Lowest level of a polyomino of 17 squares with free and repulsive walls

· · A · · ·
· · B C D ·
· E F G H I
· J K L M N
O P Q · · ·

In the union of these 17 unit squares, a particle has the energy ∫|∇ψ|² + ∮αψ², so that ∂ψ/∂n + αψ = 0 on the boundary. Here α = 3 along the top of A and the right of D; and α = 0 (free, or Neumann) on every other wall. Bound the lowest eigenvalue λ, in the continuum. How does λ respond to a change of one wall?

Bounds are rounded outwards (lower ones down, upper ones up). Gaps come from the printed bounds.

A constant ψ gives λ ≤ (3×2)/17 = 6/17. Along a straight run of squares, the energy per unit probability is at least the lowest level of an interval with the same length and end coefficients.

direction | runs | length | α at the ends | level ≥
along x | A | 1 | 0, 0 | 0
along x | BCD | 3 | 0, 3 | 0.2224
along x | EFGHI, JKLMN | 5 | 0, 0 | 0
along x | OPQ | 3 | 0, 0 | 0
along y | ABFKQ | 5 | 0, 3 | 0.0867
along y | CGL, DHM, EJP | 3 | 0, 0 | 0
along y | IN | 2 | 0, 0 | 0
along y | O | 1 | 0, 0 | 0

No square's two runs are cheaper than E's, so slicing gives only λ ≥ 0.

From above, try a piecewise bilinear ψ with these corner values:

 ·  ·  2  2  ·  ·  ·
 ·  ·  7  8  8  1  ·
 · 15 13 11  9  6  9
 · 16 15 13 11 10  9
19 18 17 15 12 11 10
19 18 17 17  ·  ·  ·

Summed over A to Q, ∫|∇ψ|² = (184 + 132 + 34 + 220 + 28 + 48 + 48 + 82 + 46 + 30 + 48 + 52 + 12 + 12 + 6 + 6 + 16)/6 = 502/3 and ∫ψ² = (904 + 3486 + 2932 + 1402 + 7846 + 6108 + 4380 + 2956 + 2620 + 9816 + 8124 + 5878 + 4362 + 3606 + 12324 + 11028 + 9808)/36 = 24395/9. The integral of ψ² is 55/3 where α = 3. So λ ≤ 2001/24395 ≤ 0.08203.

Hersch's method gives each shared edge its own number p, and adds p∫ψ² over that edge to the energy on one side and −p∫ψ² on the other, which changes nothing in total. Each square then separates into intervals with these Robin coefficients at their ends (α at walls), and λ is at least the lowest square's level. The table gives each interval's two coefficients and its ground state, with rounded constants and coordinates measured within the square, and adds up the exact levels, each rounded down.

square | x ends: ground state | y ends: ground state | level ≥
A | (0, 0): 1 | (−0.721, 3): sin(0.257(1−y) + 0.085) | 0.0657
B | (0, −0.067): cosh(0.262x) | (−0.331, 0.721): sin(0.366(1−y) + 0.47) | −0.0686 + 0.1337 = 0.0651
C | (0.067, 0.288): cos(0.578x − 0.12) | (−0.247, 0): cosh(0.518(1−y)) | 0.3338 − 0.2688 = 0.0650
D | (−0.288, 3): sin(0.969(1−x) + 0.31) | (−0.685, 0): cosh(0.935(1−y)) | 0.9398 − 0.8738 = 0.0660
E | (0, 0.179): cos(0.411x) | (−0.1, 0): cosh(0.322(1−y)) | 0.1688 − 0.1035 = 0.0653
F | (−0.179, 0.107): cosh(0.306(1−x) + 0.37) | (−0.121, 0.331): cos(0.398y + 0.29) | −0.0934 + 0.1587 = 0.0653
G | (−0.107, 0.159): cos(0.185x + 0.52) | (−0.173, 0.247): cos(0.175y + 0.78) | 0.0343 + 0.0305 = 0.0648
H | (−0.159, −0.166): cosh(0.578x − 0.28) | (−0.124, 0.685): cos(0.632y + 0.19) | −0.3341 + 0.3993 = 0.0652
I | (0.166, 0): cos(0.396(1−x)) | (−0.089, 0): cosh(0.303(1−y)) | 0.1572 − 0.0918 = 0.0654
J | (0, 0.065): cos(0.252x) | (−0.089, 0.1): sin(0.0457(1−y) + 0.43) | 0.0636 + 0.0020 = 0.0656
K | (−0.065, 0.156): cos(0.280x + 0.23) | (−0.12, 0.121): sinh(0.116(1−y) + 2.0) | 0.0784 − 0.0136 = 0.0648
L | (−0.156, 0.072): cosh(0.313(1−x) + 0.23) | (0, 0.173): cos(0.404y) | −0.0980 + 0.1634 = 0.0654
M | (−0.072, 0.021): cosh(0.231(1−x) + 0.091) | (0, 0.124): cos(0.345y) | −0.0535 + 0.1190 = 0.0655
N | (−0.021, 0): cosh(0.145(1−x)) | (0, 0.089): cos(0.294y) | −0.0212 + 0.0864 = 0.0652
O | (0, 0.067): cos(0.256x) | (0, 0): 1 | 0.0655
P | (−0.067, 0.049): cosh(0.146(1−x) + 0.35) | (0, 0.089): cos(0.294y) | −0.0215 + 0.0864 = 0.0649
Q | (−0.049, 0): cosh(0.223(1−x)) | (0, 0.12): cos(0.340y) | −0.0499 + 0.1153 = 0.0654

Hence λ ≥ 0.0648, set by G and K. Subdividing tightens this. Each row below uses the optimal p on its grid for the lower bound, and Rayleigh–Ritz with piecewise biquadratic functions for the upper one. Graded parts grow as 1:3:5:… from both ends.

parts per side | numbers p | functions | lower | upper | gap/upper | time
1 | 23 | 91 | 0.0653 | 0.0740 | 12% | 9 ms
2 equal | 114 | 317 | 0.0689 | 0.0729 | 5.5% | 20 ms
4 graded | 500 | 1177 | 0.0711 | 0.0723 | 1.7% | 50 ms
8 graded | 2088 | 4529 | 0.07182 | 0.07212 | 0.42% | 0.2 s
16 graded | 8528 | 17761 | 0.072018 | 0.072094 | 0.11% | 0.8 s

With a single wall changed, the same two methods give these enclosures of λ, for seven of the 14 walls.

wall | α | lower | upper
top of A | 3 → 0 | 0.04598 | 0.04610
right of D | 3 → 0 | 0.02733 | 0.02737
right of Q | 0 → ∞ | 0.1934 | 0.1978
left of EJ | 0 → ∞ | 0.2228 | 0.2245
right of IN | 0 → ∞ | 0.1058 | 0.1060
top of CD | 0 → ∞ | 0.1113 | 0.1120
left of O | 0 → ∞ | 0.1342 | 0.1345